Bazley against Temple for masses 2, 1 and 20 and charges −3/4, −1 and 4

In the 3D continuum (ħ = 1), three particles with masses 2, 1 and 20 and charges −3/4, −1 and 4 have
H = p₁²/4 + p₂²/2 + p₃²/40 + 3/(4r₁₂) − 3/r₁₃ − 4/r₂₃.
E is the bottom of the spectrum at zero total momentum.

Final and intermediate bounds are rounded outwards (lower ones down, upper ones up), with the masses around a fixed centre rounded up. Gaps come from the printed bounds.

1. Bazley's projection. Since p₃² = (p₁ + p₂)² = p₁²/3 − p₂²/2 + (3/2)((2/3)p₁ + p₂)², the kinetic energy is at least that of masses 1.94 and 1.03 around a fixed centre. Without 3/(4r₁₂) the ground state is exp(−5.82r₁₃ − 4.12r₂₃), at −8.73 − 8.24 = −16.97, and the next level is 6.18 higher. That alone gives E ≥ −16.97. The bare ground state has ⟨r₁₂⟩ = 3/11.64 + 3/8.24 − (3·5.82² + 7·5.82·4.12 + 3·4.12²)/(2·9.94³) ≤ 0.4587, so by Cauchy–Schwarz 3/(4r₁₂) is at least (3/4)/0.4587 times its projector. That lifts this one state and leaves the next level where it is.
E ≥ −16.97 + min((3/4)/0.4587, 6.18) ≥ −15.335. It also shows that H's second level is at least −10.79.

2. Unscreened exponents. For ψ = exp(−5.45r₁₃ − 3.81r₂₃),
Hψ/ψ = −15.78914 − 0.0025/r₁₃ + 0.0005/r₂₃ + 3/(4r₁₂) − 1.038225·cos θ, with θ the angle at 3.
1/r₁₃ has mean and standard deviation 5.45, and 1/r₂₃ has 3.81; cos θ has mean 0 and variance 1/3. These are independent. Particle 2's cloud has the potential 1/r − (3.81 + 1/r)e^(−7.62r), and ⟨1/r₁₂²⟩ = ∫k dk/((1 + k²/118.81)(1 + k²/58.0644))².
⟨1/r₁₂⟩ = 5.45·3.81·(5.45² + 3·5.45·3.81 + 3.81²)/9.26³ ≈ 2.78540
⟨1/r₁₂²⟩ = 2·20.7645²·44.2186/15.1864² − 8·20.7645⁴·ln(5.45/3.81)/15.1864³ ≈ 13.3243, so Var(1/r₁₂) ≈ 5.5658
⟨1/(r₁₂r₁₃)⟩ = 5.45²·3.81·13.07/9.26² ≈ 17.2493, so their covariance is about 2.0689
⟨1/(r₁₂r₂₃)⟩ = 3.81²·5.45·14.71/9.26² ≈ 13.5718, so their covariance is about 2.9594
⟨cos θ/r₁₂⟩ = 20.7645²/9.26³ ≈ 0.54301
H's mean is −15.78914 − 0.0025·5.45 + 0.0005·3.81 + (3/4)·2.78540, between −13.712 and −13.711, so E ≤ −13.711. Its variance, about (0.0025·5.45)² + (0.0005·3.81)² + 1.038225²/3 + (9/16)·5.5658 − 0.00375·2.0689 + 0.00075·2.9594 − 1.5573375·0.54301, is at most 2.640.
Temple's inequality, mean − variance/(second level − mean), gives E ≥ −13.712 − 2.640/(13.711 − 10.79) ≥ −14.616.

3. Screened exponents. For ψ = exp(−5.2r₁₃ − 3.5r₂₃),
Hψ/ψ = −13.86725 − 0.14/r₁₃ − 0.325/r₂₃ + 3/(4r₁₂) − 0.91·cos θ.
1/r₁₃ has mean and standard deviation 5.2, and 1/r₂₃ has 3.5.
⟨1/r₁₂⟩ = 5.2·3.5·(5.2² + 3·5.2·3.5 + 3.5²)/8.7³ ≈ 2.594974
⟨1/r₁₂²⟩ = 2·18.2²·39.29/14.79² − 8·18.2⁴·ln(5.2/3.5)/14.79³ ≈ 11.58045, so Var(1/r₁₂) ≈ 4.8466
⟨1/(r₁₂r₁₃)⟩ = 5.2²·3.5·12.2/8.7² ≈ 15.25443, so their covariance is about 1.7606
⟨1/(r₁₂r₂₃)⟩ = 3.5²·5.2·13.9/8.7² ≈ 11.69811, so their covariance is about 2.6157
⟨cos θ/r₁₂⟩ = 18.2²/8.7³ ≈ 0.50302
H's mean is −13.86725 − 0.14·5.2 − 0.325·3.5 + (3/4)·2.594974, between −13.787 and −13.786, so E ≤ −13.786. Its variance, about (0.14·5.2)² + (0.325·3.5)² + 0.91²/3 + (9/16)·4.8466 − 0.21·1.7606 − 0.4875·2.6157 − 1.365·0.50302, is at most 2.495.
Temple's inequality gives E ≥ −13.787 − 2.495/(13.786 − 10.79) ≥ −14.620.

4. Retuned exponents, aimed at Temple's bound. For ψ = exp(−5.36r₁₃ − 3.65r₂₃),
Hψ/ψ = −14.8949525 − 0.052/r₁₃ − 0.1675/r₂₃ + 3/(4r₁₂) − 0.9782·cos θ.
1/r₁₃ has mean and standard deviation 5.36, and 1/r₂₃ has 3.65.
⟨1/r₁₂⟩ = 5.36·3.65·(5.36² + 3·5.36·3.65 + 3.65²)/9.01³ ≈ 2.69465
⟨1/r₁₂²⟩ = 2·19.564²·42.0521/15.4071² − 8·19.564⁴·ln(5.36/3.65)/15.4071³ ≈ 12.4818, so Var(1/r₁₂) ≈ 5.2207
⟨1/(r₁₂r₁₃)⟩ = 5.36²·3.65·12.66/9.01² ≈ 16.3533, so their covariance is about 1.9100
⟨1/(r₁₂r₂₃)⟩ = 3.65²·5.36·14.37/9.01² ≈ 12.6403, so their covariance is about 2.8048
⟨cos θ/r₁₂⟩ = 19.564²/9.01³ ≈ 0.52329
H's mean is −14.8949525 − 0.052·5.36 − 0.1675·3.65 + (3/4)·2.69465, between −13.765 and −13.764, so E ≤ −13.764. Its variance, about (0.052·5.36)² + (0.1675·3.65)² + 0.9782²/3 + (9/16)·5.2207 − 0.078·1.9100 − 0.25125·2.8048 − 1.4673·0.52329, is at most 2.086.
Temple's inequality gives E ≥ −13.765 − 2.086/(13.764 − 10.79) ≥ −14.467.

Result: −14.467 ≤ E ≤ −13.786. Relative to the trial state's total binding, 13.786, the gaps are 23.1% (no repulsion), 11.2% (Bazley), 6.0% (Temple, unscreened exponents), 6.0% (Temple, screened exponents) and 4.9% (Temple, retuned exponents). A large basis gives −13.813 (uncertified), 0.654 above the lower bound and 0.027 below the upper. By Eckart's inequality, the ground state's weight in exp(−5.2r₁₃ − 3.5r₂₃) is at least (13.786 − 10.79)/(14.467 − 10.79) ≥ 0.81.

Second case. Three particles with masses 2, 1 and 20 and charges −1, −1 and 6 have
H = p₁²/4 + p₂²/2 + p₃²/40 + 1/r₁₂ − 6/r₁₃ − 6/r₂₃.

1. Bazley's projection. Since p₃² = (p₁ + p₂)² = p₁²/2 − p₂² + 2((1/2)p₁ + p₂)², the kinetic energy is at least that of masses 1.91 and 1.06 around a fixed centre. Without 1/r₁₂ the ground state is exp(−11.46r₁₃ − 6.36r₂₃), at −34.38 − 19.08 = −53.46, and the next level is 14.31 higher. That alone gives E ≥ −53.46. The bare ground state has ⟨r₁₂⟩ = 3/22.92 + 3/12.72 − (3·11.46² + 7·11.46·6.36 + 3·6.36²)/(2·17.82³) ≤ 0.2762, so by Cauchy–Schwarz 1/r₁₂ is at least 1/0.2762 times its projector.
E ≥ −53.46 + min(1/0.2762, 14.31) ≥ −49.840. It also shows that H's second level is at least −39.15.

2. Unscreened exponents. For ψ = exp(−10.9r₁₃ − 5.71r₂₃),
Hψ/ψ = −49.7899025 − 0.005/r₁₃ − 0.0045/r₂₃ + 1/r₁₂ − 3.11195·cos θ, with θ the angle at 3.
1/r₁₃ has mean and standard deviation 10.9, and 1/r₂₃ has 5.71; cos θ has mean 0 and variance 1/3. These are independent. Particle 2's cloud has the potential 1/r − (5.71 + 1/r)e^(−11.42r), and ⟨1/r₁₂²⟩ = ∫k dk/((1 + k²/475.24)(1 + k²/130.4164))².
⟨1/r₁₂⟩ = 10.9·5.71·(10.9² + 3·10.9·5.71 + 5.71²)/16.61³ ≈ 4.59239
⟨1/r₁₂²⟩ = 2·62.239²·151.4141/86.2059² − 8·62.239⁴·ln(10.9/5.71)/86.2059³ ≈ 36.7000, so Var(1/r₁₂) ≈ 15.610
⟨1/(r₁₂r₁₃)⟩ = 10.9²·5.71·22.32/16.61² ≈ 54.8838, so their covariance is about 4.8267
⟨1/(r₁₂r₂₃)⟩ = 5.71²·10.9·27.51/16.61² ≈ 35.4364, so their covariance is about 9.2139
⟨cos θ/r₁₂⟩ = 62.239²/16.61³ ≈ 0.84531
H's mean is −49.7899025 − 0.005·10.9 − 0.0045·5.71 + 4.59239, between −45.278 and −45.277, so E ≤ −45.277. Its variance, about (0.005·10.9)² + (0.0045·5.71)² + 3.11195²/3 + 15.610 − 0.01·4.8267 − 0.009·9.2139 − 6.2239·0.84531, is at most 13.45.
Temple's inequality, mean − variance/(second level − mean), gives E ≥ −45.278 − 13.45/(45.277 − 39.15) ≥ −47.474.

3. Screened exponents. For ψ = exp(−10.7r₁₃ − 5r₂₃),
Hψ/ψ = −44.60975 − 0.115/r₁₃ − 0.75/r₂₃ + 1/r₁₂ − 2.675·cos θ.
1/r₁₃ has mean and standard deviation 10.7, and 1/r₂₃ has 5.
⟨1/r₁₂⟩ = 10.7·5·(10.7² + 3·10.7·5 + 5²)/15.7³ ≈ 4.14726
⟨1/r₁₂²⟩ = 2·53.5²·139.49/89.49² − 8·53.5⁴·ln(10.7/5)/89.49³ ≈ 30.1330, so Var(1/r₁₂) ≈ 12.933
⟨1/(r₁₂r₁₃)⟩ = 10.7²·5·20.7/15.7² ≈ 48.0738, so their covariance is about 3.6981
⟨1/(r₁₂r₂₃)⟩ = 5²·10.7·26.4/15.7² ≈ 28.6502, so their covariance is about 7.9139
⟨cos θ/r₁₂⟩ = 53.5²/15.7³ ≈ 0.73962
H's mean is −44.60975 − 0.115·10.7 − 0.75·5 + 4.14726, between −45.443 and −45.442, so E ≤ −45.442. Its variance, about (0.115·10.7)² + (0.75·5)² + 2.675²/3 + 12.933 − 0.23·3.6981 − 1.5·7.9139 − 5.35·0.73962, is at most 14.22.
Temple's inequality gives E ≥ −45.443 − 14.22/(45.442 − 39.15) ≥ −47.704.

4. Retuned exponents, aimed at Temple's bound. For ψ = exp(−10.84r₁₃ − 5.4r₂₃),
Hψ/ψ = −47.62304 − 0.038/r₁₃ − 0.33/r₂₃ + 1/r₁₂ − 2.9268·cos θ.
1/r₁₃ has mean and standard deviation 10.84, and 1/r₂₃ has 5.4.
⟨1/r₁₂⟩ = 10.84·5.4·(10.84² + 3·10.84·5.4 + 5.4²)/16.24³ ≈ 4.40443
⟨1/r₁₂²⟩ = 2·58.536²·146.6656/88.3456² − 8·58.536⁴·ln(10.84/5.4)/88.3456³ ≈ 33.8547, so Var(1/r₁₂) ≈ 14.456
⟨1/(r₁₂r₁₃)⟩ = 10.84²·5.4·21.64/16.24² ≈ 52.0640, so their covariance is about 4.3200
⟨1/(r₁₂r₂₃)⟩ = 5.4²·10.84·27.08/16.24² ≈ 32.4559, so their covariance is about 8.6720
⟨cos θ/r₁₂⟩ = 58.536²/16.24³ ≈ 0.80000
H's mean is −47.62304 − 0.038·10.84 − 0.33·5.4 + 4.40443, between −45.413 and −45.412, so E ≤ −45.412. Its variance, about (0.038·10.84)² + (0.33·5.4)² + 2.9268²/3 + 14.456 − 0.076·4.3200 − 0.66·8.6720 − 5.8536·0.80000, is at most 9.922.
Temple's inequality gives E ≥ −45.413 − 9.922/(45.412 − 39.15) ≥ −46.998.

Result: −46.998 ≤ E ≤ −45.442. Relative to the trial state's total binding, 45.442, the gaps are 17.6% (no repulsion), 9.7% (Bazley), 4.5% (Temple, unscreened exponents), 5.0% (Temple, screened exponents) and 3.4% (Temple, retuned exponents). A large basis gives −45.491 (uncertified). By Eckart's inequality, the ground state's weight in exp(−10.7r₁₃ − 5r₂₃) is at least (45.442 − 39.15)/(46.998 − 39.15) ≥ 0.80.